Lattice gas on the strained kagome lattice, with V₁, V₂, V₄ and ε_A

The infinite strained kagome lattice has sites (1,−1), (1,1) of type A and (2,0) of type B, repeated with periods (4,0) and (2,2), with metric R² = x² + 4y². Each site has an occupation n = 0 or 1, and H = Σ V nᵢnⱼ, counting each pair once, with couplings labelled by symmetry class. A particle also costs ε_A on type A.

class | R² | example | pairs per site
1 | 4 | (−1,1) to (1,1), A–A | 2/3
2 | 5 | (1,1) to (2,0), A–B | 4/3
4 | 16 | (1,−1) to (1,1), A–A, no site at its midpoint | 2/3

Bound the least energy per site E₀ at each density θ from 0 to 1, for (V₁, V₂, V₄, ε_A) = (12, 9, −3, 2), (8, 8, −5, 1) and (10, 8, 2, 9).

With spatial averages θ = ⟨n⟩ and P = ⟨nᵢnⱼ⟩, the energy per site is E = (2/3)V₁P₁ + (4/3)V₂P₂ + (2/3)V₄P₄ + (2/3)ε_A θ_A. An inequality that holds in every state of a small cluster can be averaged over all the cluster's symmetry images. That makes it a linear constraint on these moments in any configuration, periodic or not. Below, a, b, c, … are the values on a cluster's sites, in order, and brackets give the classes of their pairs. Coexisting domains of two structures attain the chord between their points (θ, E). Kanamori's method proves a chord to be E₀ by writing E minus the chord as a sum of nonnegative terms. Overall θ = (2θ_A + θ_B)/3.

For (12, 9, −3, 2), E = (4/3)θ_A + 8P₁ + 12P₂ − 2P₄. A search of periodic cells suggests these structures, with moments (θ_A, θ_B, P₁, P₂, P₄):
I: the empty lattice; (0, 0, 0, 0, 0); θ = 0, E = 0
II: particles only where x ≡ 1 mod 4 (6-site cell); (1/2, 0, 0, 0, 1/2); θ = 1/3, E = −1/3
III: vacancies only where x ≡ 1 mod 4 (6-site cell); (1/2, 1, 0, 1/2, 1/2); θ = 2/3, E = 17/3
IV: the full lattice; (1, 1, 1, 1, 1); θ = 1, E = 58/3

On the pair a (1,−1), b (1,1) [types AA; in class 4], L₁ = ⟨b(1−a)⟩ = θ_A − P₄ ≥ 0.
Chord I–II is exact, as E + θ = 2L₁ + (1/3)θ_B + 8P₁ + 12P₂ ≥ 0.
On (−1,1), (1,1) [types AA; in class 1], L₂ = ⟨(1−a)(1−b)⟩ = 1 − 2θ_A + P₁ ≥ 0.
On the triangle a (−1,1), b (1,1), c (0,2) [types AAB; ab in class 1; ac, bc in 2], the integer N = a+b+c has ⟨N⟩ = 2θ_A + θ_B and ⟨N²⟩ = 2θ_A + θ_B + 2P₁ + 4P₂, so (N−1)(N−2) ≥ 0 gives L₃ = 1 − 2θ_A − θ_B + P₁ + 2P₂ ≥ 0.
Chord II–III is exact, as E − (18θ − 19/3) = 2L₁ + (1/3)L₂ + 6L₃ + (5/3)P₁ ≥ 0.
On (2,0), (1,1) [types BA; in class 2], L₄ = ⟨(1−a)(1−b)⟩ = 1 − θ_A − θ_B + P₂ ≥ 0.
Chord III–IV is exact, as E − (41θ − 65/3) = 2L₁ + 8L₂ + 12L₄ + (5/3)(1 − θ_B) ≥ 0.

So at chemical potential μ the ground state has θ = 1/3 for −1 < μ < 18 and θ = 2/3 for 18 < μ < 41. A linear program at fixed θ also bounds E₀, starting from the range that the one-site moments leave each term alone (Fréchet's inequalities). At the θ of II and III these already give E₀ ≥ −1/3 and 17/3, which they attain. The L add nothing there.

For (8, 8, −5, 1), E = (2/3)θ_A + (16/3)P₁ + (32/3)P₂ − (10/3)P₄. The candidates are:
I: θ = 0, E = 0
II: θ = 1/3, E = −4/3
V: particles on type A and vacancies on type B; (1, 0, 1, 0, 1); θ = 2/3, E = 8/3
IV: θ = 1, E = 40/3

Chord I–II is exact, as E + 4θ = (10/3)L₁ + (4/3)θ_B + (16/3)P₁ + (32/3)P₂ ≥ 0.
Chord II–V is exact, as E − (12θ − 16/3) = (10/3)L₁ + (4/3)L₂ + 4L₃ + (8/3)P₂ ≥ 0.
Chord V–IV is exact, as E − (32θ − 56/3) = (2/3)L₁ + (16/3)L₂ + (32/3)L₄ + (8/3)(1 − P₄) ≥ 0.
So θ = 1/3 for −4 < μ < 12 and θ = 2/3 for 12 < μ < 32.

For (10, 8, 2, 9), E = 6θ_A + (20/3)P₁ + (32/3)P₂ + (4/3)P₄. The candidates are:
I: θ = 0, E = 0
VI: vacancies on type A and particles on type B; (0, 1, 0, 0, 0); θ = 1/3, E = 0
VII: vacancies only where x + y ≡ 0 mod 4 (3-site cell); (1/2, 1, 0, 1/2, 0); θ = 2/3, E = 25/3
IV: θ = 1, E = 74/3

Chord I–VI is exact, as E = 6θ_A + (20/3)P₁ + (32/3)P₂ + (4/3)P₄ ≥ 0.
Chord VI–VII is exact, as E − (25θ − 25/3) = (16/3)L₃ + 3(1 − θ_B) + (4/3)P₁ + (4/3)P₄ ≥ 0.
On the sites of L₁, L₅ = ⟨(1−a)(1−b)⟩ = 1 − 2θ_A + P₄ ≥ 0.
Chord VII–IV is exact, as E − (49θ − 73/3) = (20/3)L₂ + (32/3)L₄ + (4/3)L₅ + (17/3)(1 − θ_B) ≥ 0.
So θ = 1/3 for 0 < μ < 25 and θ = 2/3 for 25 < μ < 49.

The searches whose results were kept took 0.3 s.